Ground-state bootstrap of a Kerr oscillator with two-photon driving

A bosonic mode a has, with no cut-off on the number of quanta,
  H = a†²a² − a†a − 2(a†² + a²) − 0.25(a†²a + a†a²) − 0.1(a†³a + a†a³).
Bound its lowest eigenvalue E₀ on both sides.

Bounds, including derived ones, are rounded outwards (lower ones down, upper ones up). Widths and growth factors come from the printed numbers, and keep two significant digits.

Means are taken in a ground state, averaged over complex conjugation, so they are real. The equation of motion is
  [a, H] = −0.3a†²a + 2a†a² − 0.1a³ − 0.5a†a − 0.25a² − 4a† − a
For y(m, n) = ⟨a†ᵐaⁿ⟩, stationarity is the recursion
  −0.1(m − 3n) y(m + 2, n) + 2(m − n) y(m + 1, n + 1) − 0.1(3m − n) y(m, n + 2) − 0.25(m − 2n) y(m + 1, n) − 0.25(2m − n) y(m, n + 1) + 0.1n(3n + 37) y(m + 1, n − 1) + (m − n)(m + n − 2) y(m, n) − 0.1m(3m + 37) y(m − 1, n + 1) + 0.25n(n − 1) y(m, n − 1) − 0.25m(m − 1) y(m − 1, n) + 0.1n(n − 1)(n + 18) y(m, n − 2) − 0.1m(m − 1)(m + 18) y(m − 2, n) = 0
Some of its first cases, as ⟨[O, H]⟩ = 0, are
  O = a: −0.1⟨a³⟩ + 1.7⟨a†a²⟩ − 0.25⟨a²⟩ − 0.5⟨a†a⟩ − 5⟨a⟩ = 0
  O = a²: −0.2⟨a⁴⟩ + 4⟨a†a³⟩ − 0.6⟨a†²a²⟩ − 0.5⟨a³⟩ − ⟨a†a²⟩ − 8.6⟨a†a⟩ − 0.5⟨a⟩ − 4 = 0
  O = a†a²: 0.1⟨a†a⁴⟩ + 1.5⟨a†²a³⟩ − 0.75⟨a†²a²⟩ + 4⟨a³⟩ − 7.6⟨a†a²⟩ − 0.5⟨a†a⟩ − 4⟨a⟩ = 0
  O = a³: −0.3⟨a⁵⟩ + 6⟨a†a⁴⟩ − 0.9⟨a†²a³⟩ − 0.75⟨a⁴⟩ − 1.5⟨a†a³⟩ + 3⟨a³⟩ − 13.8⟨a†a²⟩ − 1.5⟨a²⟩ − 12.6⟨a⟩ = 0
No operator lowers the ground energy, so ⟨O†[H, O]⟩ ≥ 0:
  O = a: 0.4⟨a†a³⟩ − 2⟨a†²a²⟩ + 0.75⟨a†a²⟩ + 4⟨a²⟩ + ⟨a†a⟩ ≥ 0
  O = a†: −0.4⟨a†a³⟩ + 2⟨a†²a²⟩ − 0.75⟨a†a²⟩ − 4.6⟨a²⟩ + 3⟨a†a⟩ − ⟨a⟩ − 1 ≥ 0
  O = a†a: 0.4⟨a†a³⟩ + 0.25⟨a†a²⟩ + 8⟨a²⟩ ≥ 0
  O = a²: 0.8⟨a†²a⁴⟩ − 4⟨a†³a³⟩ + 1.5⟨a†²a³⟩ + 8.6⟨a†a³⟩ + 0.5⟨a†a²⟩ + 4⟨a²⟩ ≥ 0
  O = a†²: −0.8⟨a†²a⁴⟩ + 4⟨a†³a³⟩ − 1.5⟨a†²a³⟩ − 12.6⟨a†a³⟩ + 24⟨a†²a²⟩ − 7.5⟨a†a²⟩ − 24.8⟨a²⟩ + 24⟨a†a⟩ − 6⟨a⟩ ≥ 0

By themselves, squares O†O with O above degree 2 add nothing, since their leading terms can't cancel. They count in the rows that impose both ⟨O†O⟩ ≥ 0 and ⟨O†[H, O]⟩ ≥ 0. The table has the least and greatest ⟨H⟩ that the constraints allow, for all O up to a degree, from exactly checked semidefinite duals. The width between them is relative to 0.0315, the best upper bound's gain over the best coherent state, whose energy is about −11.2035.

constraints | free moments | lower | upper | width | seconds
squares only | 8 | −11.2423 | none | — | 0.02
both, degree 2 | 9 | −11.2423 | −3.4428 | 250 | 0.04
both, degree 3 | 12 | −11.2349581 | −5.5471 | 180 | 0.08
both, degree 4 | 15 | −11.2349541552 | −11.2227 | 0.39 | 0.1
both, degree 5 | 18 | −11.2349541551 | −11.234954063 | 2.9×10⁻⁶ | 0.2
both, degree 6 | 21 | −11.2349541551 | −11.2349541550 | 3.2×10⁻⁹ | 0.5

A trial state with 70 oscillator states gives E₀ ≤ −11.2349541550. With constraints left out at degree 5, and a looser tolerance that alone can cost up to 4×10⁻¹⁰, each bound's distance from the opposite end of the best interval, [−11.2349541551, −11.2349541550], grows by the factor in brackets:

restriction | lower | upper
O above degree 2 only annihilates | −11.2361 (×1.1×10⁷) | −5.5032 (×6.2×10⁷)
O above degree 2 has at most one creation operator | −11.234954174 (×190) | −8.1924 (×3.3×10⁷)
⟨O†[H, O]⟩ ≥ 0 only to degree 4, stationarity kept | −11.2349541552 (×2.0) | −11.2349504 (×41)
⟨O†O⟩ only to degree 4 | −11.2349541553 (×3.0) | −11.2349511 (×33)

With ⟨H⟩ at most the trial state's energy, the constraints bound other means, beside uncertified values.

mean of | certified at degree 5 | an optimum with squares only
a†a | [4.11273, 4.11274] | 4.11
a†²a² | [16.53014, 16.53015] | 16.49
a† + a | [4.05320, 4.05321] | 4.03
a†² + a² | [8.11931, 8.11932] | 8.11

The best coherent state, rounded to a = 2, gives E₀ ≤ −11.2000. The ratio ⟨a†²a²⟩/⟨a†a⟩² is in [0.9772, 0.9773], so the number distribution is narrower than Poisson's. The variance of a + a† is in [0.9162, 0.9164], below the vacuum's 1.